Testing the largest local energy for a well between two plateaus

(a) A particle on the line has H = −d²/dx² + V with V = 4 tanh⁴x + 4 tanh x (ħ²/2m = 1). E₀ is its lowest energy. Put t = tanh x ∈ (−1, 1), so that t′ = 1 − t² and V = 4t⁴ + 4t, which tends to 0 on the left and 8 on the right. Let φ > 0 have −φ′/φ = W, where W = 2t + 3/2. Prove or refute the claim E₀ ≤ sup Hφ/φ.
(b) A particle on the line has H = −d²/dx² + V with V = 8 tanh⁴x + 4 tanh x (ħ²/2m = 1). Put t = tanh x ∈ (−1, 1), so that t′ = 1 − t² and V = 8t⁴ + 4t, which tends to 4 on the left and 12 on the right. Let φ > 0 have −φ′/φ = W, where W = 3t + 3/2. The rest is as in (a).
(c) A particle on the line has H = −d²/dx² + V with V = 12 tanh⁴x + 4 tanh x (ħ²/2m = 1). Put t = tanh x ∈ (−1, 1), so that t′ = 1 − t² and V = 12t⁴ + 4t, which tends to 8 on the left and 16 on the right. Let φ > 0 have −φ′/φ = W, where W = 3t + 1/2. The rest is as in (a).

Bounds are rounded outwards (lower ones down, upper ones up). Gaps and percentages come from the rounded numbers as printed.

(a) The local energy is U = Hφ/φ = V + W′ − W². Here
  W′ = 2 − 2t² and W² = 4t² + 6t + 9/4
  U = 4t⁴ − 6t² − 2t − 1/4
  −3/40 − U = −4t⁴ + 6t² + 2t + 7/40 = (t + 1/6)²[(t + 1)(16/3 − 4t) + 11/153] + (40/153)(t + 37/120)² ≥ 0
so sup U ≤ −3/40 = −0.075. As W runs from −1/2 to 7/2, φ decays and its energy is an average of U, and the claim is true.

The other half of Barta's inequality, E₀ ≥ inf U, holds for any other W too, and needs no decay. With W = kt² + bt + a, U = (4 − k²)t⁴ − (2bk + 2k)t³ − (2ak + b² + b)t² + (−2ab + 2k + 4)t + b − a², and inf U is largest near a = 1.15, b = 0.684 and k = −1.23. For W = −5t²/4 + 5t/8 + 9/8,
  W′ = 5t³/2 − 5t²/8 − 5t/2 + 5/8 and W² = 25t⁴/16 − 25t³/16 − 155t²/64 + 45t/32 + 81/64
  U = 39t⁴/16 + 65t³/16 + 115t²/64 + 3t/32 − 41/64
  U + 13/20 = (39/16)(t² + 5t/6 + 1/50)² + (1/150)(t + 15/16)² + 813/320000 ≥ 0
so E₀ ≥ −13/20 = −0.65.

Upper bound. Take ψ = χ = e^(−5x/3) (sech x)^(7/3), so that ψ′/χ = −7t/3 − 5/3. Averaging over the normalized χ², (n + 14/3)⟨tⁿ⁺¹⟩ = n⟨tⁿ⁻¹⟩ − (10/3)⟨tⁿ⟩, so ⟨t⟩ = −5/7, ⟨t²⟩ = 71/119 and ⟨t⁴⟩ = 1249/2737. Then
  kinetic = ⟨49t²/9 + 70t/9 + 25/9⟩ = 497/153 − 50/9 + 25/9 = 8/17
  potential = ⟨4t⁴ + 4t⟩ = 4996/2737 − 20/7 = −2824/2737
and E₀ ≤ 8/17 − 2824/2737 = −1536/2737 < −0.561.

So −0.650 ≤ E₀ ≤ −0.561, a gap of 15% of the binding energy. Numerically (uncertified) E₀ ≈ −0.5774. On the same scale the lower bound misses it by 13%, and the upper bounds −0.075 and −0.561 by 87% and 2.8%.

(b) Here
  W′ = 3 − 3t² and W² = 9t² + 9t + 9/4
  U = 8t⁴ − 12t² − 5t + 3/4
  7/4 − U = −8t⁴ + 12t² + 5t + 1 = (t + 1)[(t + 1/4)²(11 − 8t) + (t − 1/2)² + 1/16] ≥ 0
so sup U ≤ 7/4 = 1.75. As W runs from −3/2 to 9/2, φ decays and its energy is an average of U, and the claim is true.

With W = kt² + bt + a, U = (8 − k²)t⁴ − (2bk + 2k)t³ − (2ak + b² + b)t² + (−2ab + 2k + 4)t + b − a², and inf U is largest near a = 0.883, b = 1.21 and k = −1.35. For W = −8t²/5 + t + 4/5,
  W′ = 16t³/5 − t² − 16t/5 + 1 and W² = 64t⁴/25 − 16t³/5 − 39t²/25 + 8t/5 + 16/25
  U = 136t⁴/25 + 32t³/5 + 14t²/25 − 4t/5 + 9/25
  U − 11/40 = (136/25)(t² + 10t/17 − 1/8)² + 16t²/425 ≥ 0
so E₀ ≥ 11/40 = 0.275.

Upper bound. Take ψ = χ = e^(−x) (sech x)^(5/2), so that ψ′/χ = −5t/2 − 1. Averaging over the normalized χ², (n + 5)⟨tⁿ⁺¹⟩ = n⟨tⁿ⁻¹⟩ − 2⟨tⁿ⟩, so ⟨t⟩ = −2/5, ⟨t²⟩ = 3/10 and ⟨t⁴⟩ = 13/80. Then
  kinetic = ⟨25t²/4 + 5t + 1⟩ = 15/8 − 2 + 1 = 7/8
  potential = ⟨8t⁴ + 4t⟩ = 13/10 − 8/5 = −3/10
and E₀ ≤ 7/8 − 3/10 = 23/40 = 0.575.

So 0.275 ≤ E₀ ≤ 0.575, a gap of 15% of the zero-point energy (2.04). Numerically (uncertified) E₀ ≈ 0.5356. On the same scale the lower bound misses it by 13%, and the upper bounds 1.750 and 0.575 by 60% and 1.9%.

(c) Here
  W′ = 3 − 3t² and W² = 9t² + 3t + 1/4
  U = 12t⁴ − 12t² + t + 11/4
  15/4 − U = −12t⁴ + 12t² − t + 1 = (1 − t)[12t²(t + 1) + 1] ≥ 0
so sup U ≤ 15/4 = 3.75. As W runs from −5/2 to 7/2, φ decays and its energy is an average of U, and the claim is true.

With W = kt³ + bt + a, U = −k²t⁶ + (−2bk − 3k + 12)t⁴ − 2akt³ + (−b² − b + 3k)t² + (4 − 2ab)t + b − a², and inf U is largest near a = 0.831, b = 1.96 and k = 1.12. For W = 5t³/4 + 15t/8 + 3/4,
  W′ = −15t⁴/4 + 15t²/8 + 15/8 and W² = 25t⁶/16 + 75t⁴/16 + 15t³/8 + 225t²/64 + 45t/16 + 9/16
  U = −25t⁶/16 + 57t⁴/16 − 15t³/8 − 105t²/64 + 19t/16 + 21/16
  U − 371/512 = (t + 1/2)²[(1 − t)[(t − 2/3)²(25t/16 + 25/12) + (2315/1728 − 59t/192)] + 11/128] + 17t²/256 ≥ 0
so E₀ ≥ 371/512 > 0.724.

Upper bound. Take ψ = χ = e^(−x) sech³x, so that ψ′/χ = −3t − 1. Averaging over the normalized χ², (n + 6)⟨tⁿ⁺¹⟩ = n⟨tⁿ⁻¹⟩ − 2⟨tⁿ⟩, so ⟨t⟩ = −1/3, ⟨t²⟩ = 5/21 and ⟨t⁴⟩ = 1/9. Then
  kinetic = ⟨9t² + 6t + 1⟩ = 15/7 − 2 + 1 = 8/7
  potential = ⟨12t⁴ + 4t⟩ = 4/3 − 4/3 = 0
and E₀ ≤ 8/7 < 1.143.

So 0.724 ≤ E₀ ≤ 1.143, a gap of 17% of the zero-point energy (2.41). Numerically (uncertified) E₀ ≈ 1.0968. On the same scale the lower bound misses it by 15%, and the upper bounds 3.750 and 1.143 by 110% and 1.9%.